Bounds on the spin states of a ligand-bridged pair of spin-1 ions, with a hole

The cluster has five orbitals and five electrons, with model parameters in eV:
- ions A and B: orbitals d₁ and d₂ at ε = −8; U = 6, J = 1
- ligand L: orbital p at ε = 0; no interaction
Each atom has Σ εᵢnᵢ + U Σ nᵢ↑nᵢ↓, plus Kanamori's (U − 5J/2)nᵢnⱼ − 2J Sᵢ·Sⱼ + J(c†ᵢ↑c†ᵢ↓cⱼ↓cⱼ↑ + h.c.) for each pair of its orbitals. The hopping −t Σσ (c†ᵢσ cⱼσ + h.c.) has t = 1.2 for A(d₁)–L(p) and B(d₁)–L(p).

E(S) is this finite model's lowest energy with total spin S, measured from −26 eV, the rounded minimum without hopping. Which spin is lowest, and how much of the Hilbert space does a proof need?

Bounds are rounded outwards (lower ones down, upper ones up, after a tiny safety margin that can shift even round values). Unless stated otherwise, differences and percentages come from the printed numbers, and those marked ≤ are rounded up.

Write n(s) for an atom with n electrons and spin s. The atomic multiplets used below are
- A and B: 1(1/2) at −8; 2(1) at −13; 2(0) at −11; 3(1/2) at −11
- L: 0 for any filling

Sort the states of spin S into classes by the multiplet on each atom, merging classes that differ by a symmetry of the bond pattern. If a state's parts have lengths xₖ, then ⟨H⟩ ≥ Σ fₖxₖ² − 2Σ τₖₗxₖxₗ, where fₖ is class k's atomic energy and τₖₗ, for l < k, is the norm of the hopping between two classes. So this comparison matrix's lowest eigenvalue bounds E(S) from below. H also conserves the parity of the electron count in each of {A(d₁), L(p), B(d₁)}, A(d₂) and B(d₂), so each parity sector can have its own matrix, and E(S) is at least the least of their bounds. Numerically a lowest state lies in (odd, odd, odd) for S = 1/2, 3/2 and 5/2. There the matrix has eight classes for S = 1/2, five classes for S = 3/2 and one class for S = 5/2.

class | A L B | f | τ to earlier rows, S = 1/2 | τ to earlier rows, S = 3/2 | τ to earlier rows, S = 5/2 | x² at the bound, S = 3/2 | true weight
1 | 2(1) 1(1/2) 2(1) | 0 | – | – | – | 0.658 | 0.658
2 | 2(1) 1(1/2) 2(0) | 2 | – | – | no such state | 0.029 | 0.029
3 | 3(1/2) 0(0) 2(1) | 2 | 1.70 to 1, 0.849 to 2 | 1.90 to 1, 0.849 to 2 | no such state | 0.232 | 0.232
4 | 2(0) 1(1/2) 2(0) | 4 | – | no such state | no such state | – | –
5 | 3(1/2) 0(0) 2(0) | 4 | 1.47 to 2, 1.20 to 4 | no such state | no such state | – | –
6 | 2(1) 2(0) 1(1/2) | 5 | 1.70 to 1, 0.849 to 2 | 1.90 to 1, 0.849 to 2 | no such state | 0.071 | 0.071
7 | 2(0) 2(0) 1(1/2) | 7 | 1.47 to 2, 1.20 to 4 | no such state | no such state | – | –
8 | 3(1/2) 1(1/2) 1(1/2) | 7 | 1.20 to 3, 1.20 to 5, 1.20 to 6, 1.20 to 7 | 1.20 to 3, 1.20 to 6 | no such state | 0.010 | 0.010

With their entries unrounded, the matrices' lowest eigenvalues are at least −1.5728, −1.7517 and −0.0001. Next, keep all states below a cut in f. Alone they give an upper bound. Keeping their coupling to the rest, whose own block is replaced by floors from its comparison matrix, gives a lower bound. For S = 3/2 the cuts keep 2, 10, 16 and 24 of 24 states. The last row is a verified diagonalization, and the others took 0.2 s in all.

method | E(1/2) | E(3/2) | E(5/2)
classes by charge alone | ≥ −1.970 | ≥ −1.869 | ≥ −0.001
classes by multiplet | ≥ −1.684 | ≥ −1.823 | ≥ −0.001
classes by multiplet and parity | ≥ −1.573 | ≥ −1.752 | ≥ −0.001
cut at 1 eV | [−1.573, 0.001] | [−1.752, 0.001] | [−0.001, 0.001]
cut at 3 eV | [−1.573, −1.030] | [−1.752, −1.207] | [−0.001, 0.001]
cut at 6 eV | [−1.531, −1.437] | [−1.752, −1.661] | [−0.001, 0.001]
cut at 10 eV | [−1.526, −1.525] | [−1.752, −1.751] | [−0.001, 0.001]
all states | [−1.5256, −1.5255] | [−1.7517, −1.7516] | [−0.0001, 0.0001]

For S = 3/2 the multiplet bound in the sector shown is tight to 10⁻⁶ eV before rounding. The ground state is a quartet, and the doublet is 226.0 to 226.2 meV higher. Given its upper bound, the rows down to classes by multiplet already exclude the other spins shown.

With every hopping scaled, the bound by multiplet and parity and a numerical eigenvector give these brackets.

factor | E(1/2) | E(3/2) | E(5/2) | width/|E(3/2)|
0.25 | [−0.12278, −0.12254] | [−0.15160, −0.15159] | [−0.00001, 0.00001] | ≤0.01%
0.5 | [−0.4609, −0.4572] | [−0.55208, −0.55207] | [−0.00001, 0.00001] | ≤0.01%
1.5 | [−3.041, −2.872] | [−3.18466, −3.18465] | [−0.00001, 0.00001] | ≤0.01%
2 | [−4.708, −4.354] | [−4.71823, −4.71822] | [−0.00001, 0.00001] | ≤0.01%